Counting the bound states of the well e^(−r) + 30e^(−6r)

In the continuum in three dimensions, H = −∇² + V(r) (ħ = 1, mass ½), with V(r) = −120(e^(−r) + 30e^(−6r)). For E = 0, −300 and −800, limit the number N(ℓ) of levels below E with angular momentum ℓ, and the total Σ(2ℓ + 1)N(ℓ).

Limits and their constants are rounded outwards to the digits shown (lower ones down, upper ones up), before being turned into whole counts. The tables' limits and the percentages come from the printed numbers.

In t = ln r, N(ℓ) counts the levels of −d²/dt² − q below −λ², where λ = ℓ + ½ and q = r²(E − V). At E = 0, q = 120r²(1 + 30e^(−5r))e^(−r), which peaks at r ≈ 0.40. As q ≤ 65.13 ≤ 8.5², only ℓ ≤ 7 can count (Hardy). Each nodal interval needs its own share of ∫q₊^p dt, where q₊ = max(q, 0) (Bargmann for p = 1, otherwise Glaser–Martin–Grosse–Thirring):
∫q₊ dt = 220, times 1/2, gives N ≤ 110.0/λ
∫q₊² dt = 27153150/2401 ≈ 11309, times 3/16, gives N ≤ 2121/λ³
∫q₊⁴ dt ≈ 3.7021×10⁷, times 945/8192, gives N ≤ 4271000/λ⁷
∫√q₊ dt ≈ 34.971, times 2/π, gives N ≤ 22.27, as V is monotonic (Calogero–Cohn)
Solvable wells in t, with y ∝ r^b, give both limits. Pöschl and Teller's c + Ay/(1 + y)² has ⌈(√(A + b²/4) − 2√(λ² − c))/b − ½⌉ levels. A negative count means none. Interval arithmetic proves:
(a) Aimed at ℓ = 5, y = √(r/0.64) allows q ≥ −126.19 + 720y/(1 + y)², so N ≥ ⌈53.167 − 4√(λ² + 126.19)⌉.
(b) Aimed at ℓ = 0, y = r/0.59 allows q ≥ −15.34 + 280y/(1 + y)², so N ≥ ⌈16.240 − 2√(λ² + 15.34)⌉.
(c) Aimed at ℓ = 5, y = r/0.89 allows q ≤ 0.76 + 324y/(1 + y)², so N ≤ ⌈17.507 − 2√(λ² − 0.76)⌉ for λ² > 0.76.
(d) Aimed at ℓ = 0, y = (r/0.76)^(5/4) allows q ≤ 440y/(1 + y)², so N ≤ ⌈16.289 − 8λ/5⌉.
The table has the three integral limits that depend on λ, which are to be rounded down, and the lettered ones, which are to be rounded up. Then come the range that all the limits prove, Calogero and Cohn's included, and the true N from a validated node count.
ℓ | p=1 | p=2 | p=4 | (a) | (b) | (c) | (d) | proved | N
0 | 220 | 17000 | 547000000 | 8.18 | 8.34 | none | 15.49 | 9–16 | 11
1 | 73.4 | 629 | 250000 | 7.83 | 7.85 | 15.07 | 13.89 | 8–14 | 10
2 | 44.0 | 136 | 7000 | 7.13 | 6.94 | 12.83 | 12.29 | 8–13 | 9
3 | 31.5 | 49.5 | 664 | 6.10 | 5.73 | 10.73 | 10.69 | 7–11 | 8
4 | 24.5 | 23.3 | 115 | 4.76 | 4.30 | 8.68 | 9.09 | 5–9 | 7
5 | 20.0 | 12.8 | 28.1 | 3.13 | 2.73 | 6.65 | 7.49 | 4–7 | 5
6 | 16.93 | 7.73 | 8.72 | 1.25 | 1.06 | 4.63 | 5.89 | 2–5 | 4
7 | 14.7 | 5.03 | 3.20 | −0.87 | −0.69 | 2.61 | 4.29 | 0–3 | 2
The total, 342, is bracketed by 9 + 24 + 40 + 49 + 45 + 44 + 26 = 237 and 16 + 42 + 65 + 77 + 81 + 77 + 65 + 45 = 468. For ℓ ≤ 7, Bargmann alone allows 1730, and all the integrals 818. Numerically, as λ rises from ½, N drops at λ ≈ 0.9740, 2.0928, 3.0607, 3.9244, 4.7062, 5.4134, 6.0485, 6.6255, 7.0323, 7.6125 and 7.7039. These have Σλ ≈ 55.1942 and Σλ³ ≈ 2120.34, which are 50% and 99.97% of their Lieb–Thirring limits, 110.0 and 2121.

At E = −300, q = 60r²(−5 + 2e^(−r) + 60e^(−6r)), which peaks at r ≈ 0.25 and vanishes at 0.463. As q ≤ 37.32 ≤ 6.5², only ℓ ≤ 5 can count. The integrals are about 53.863, 1404.3, 1379000 and 12.937, so N ≤ 26.94/λ, 263.4/λ³, 159100/λ⁷ and 8.24.
Morse's c + A(2y − y²) has ⌈(√A − √(λ² − c))/|b| − ½⌉ levels.
(a) Aimed at ℓ = 4, y = r/0.25 allows q ≥ −18.59 + 55(2y − y²), so N ≥ ⌈6.916 − √(λ² + 18.59)⌉.
(b) Aimed at ℓ = 0, y = (r/0.26)^(3/2) allows q ≥ −0.37 + 37(2y − y²), so N ≥ ⌈3.555 − 2√(λ² + 0.37)/3⌉.
(c) Aimed at ℓ = 4, y = (r/0.23)³ allows q ≤ 9.88 + 116y/(1 + y)², so N ≤ ⌈3.125 − 2√(λ² − 9.88)/3⌉ for λ² > 9.88.
(d) Aimed at ℓ = 0, y = (r/0.23)² allows q ≤ 0.08 + 152y/(1 + y)², so N ≤ ⌈5.685 − √(λ² − 0.08)⌉.
ℓ | p=1 | p=2 | p=4 | (a) | (b) | (c) | (d) | proved | N
0 | 53.9 | 2110 | 20400000 | 2.57 | 3.03 | none | 5.28 | 4–6 | 4
1 | 17.96 | 78.1 | 9320 | 2.35 | 2.47 | none | 4.22 | 3–5 | 3
2 | 10.8 | 16.9 | 261 | 1.93 | 1.83 | none | 3.21 | 2–4 | 3
3 | 7.70 | 6.15 | 24.8 | 1.36 | 1.18 | 2.10 | 2.20 | 2–3 | 2
4 | 5.99 | 2.90 | 4.26 | 0.68 | 0.52 | 0.98 | 1.20 | 1 | 1
5 | 4.90 | 1.59 | 1.05 | −0.08 | −0.14 | 0.12 | 0.20 | 0–1 | 0
The total, 51, is bracketed by 4 + 9 + 10 + 14 + 9 = 46 and 6 + 15 + 20 + 21 + 9 + 11 = 82.

At E = −800, q = 40r²(−20 + 3e^(−r) + 90e^(−6r)), which peaks at r ≈ 0.16 and vanishes at 0.271. As q ≤ 17.43 ≤ 4.5², only ℓ ≤ 3 can count. The integrals are about 22.652, 271.94, 57741 and 8.1205, so N ≤ 11.33/λ, 50.99/λ³, 6661/λ⁷ and 5.17.
(a) Aimed at ℓ = 2, y = (r/0.16)^(5/4) allows q ≥ −4.11 + 21(2y − y²), so N ≥ ⌈3.166 − 4√(λ² + 4.11)/5⌉.
(b) Aimed at ℓ = 0, y = (r/0.17)^(3/2) allows q ≥ −0.27 + 16(2y − y²), so N ≥ ⌈13/6 − 2√(λ² + 0.27)/3⌉.
(c) Aimed at ℓ = 2, y = (r/0.15)³ allows q ≤ 3.22 + 60y/(1 + y)², so N ≤ ⌈2.130 − 2√(λ² − 3.22)/3⌉ for λ² > 3.22.
(d) Aimed at ℓ = 0, y = (r/0.12)^(5/2) allows q ≤ 0.1 + 92y/(1 + y)², so N ≤ ⌈3.370 − 4√(λ² − 0.1)/5⌉.
ℓ | p=1 | p=2 | p=4 | (a) | (b) | (c) | (d) | proved | N
0 | 22.7 | 408 | 853000 | 1.49 | 1.68 | none | 3.07 | 2–4 | 2
1 | 7.56 | 15.2 | 390 | 1.14 | 1.10 | none | 2.20 | 2–3 | 2
2 | 4.54 | 3.27 | 10.92 | 0.59 | 0.46 | 0.97 | 1.39 | 1 | 1
3 | 3.24 | 1.19 | 1.04 | −0.07 | −0.20 | 0.13 | 0.59 | 0–1 | 0
The total, 13, is bracketed by 2 + 6 + 5 = 13 and 4 + 9 + 5 + 7 = 25.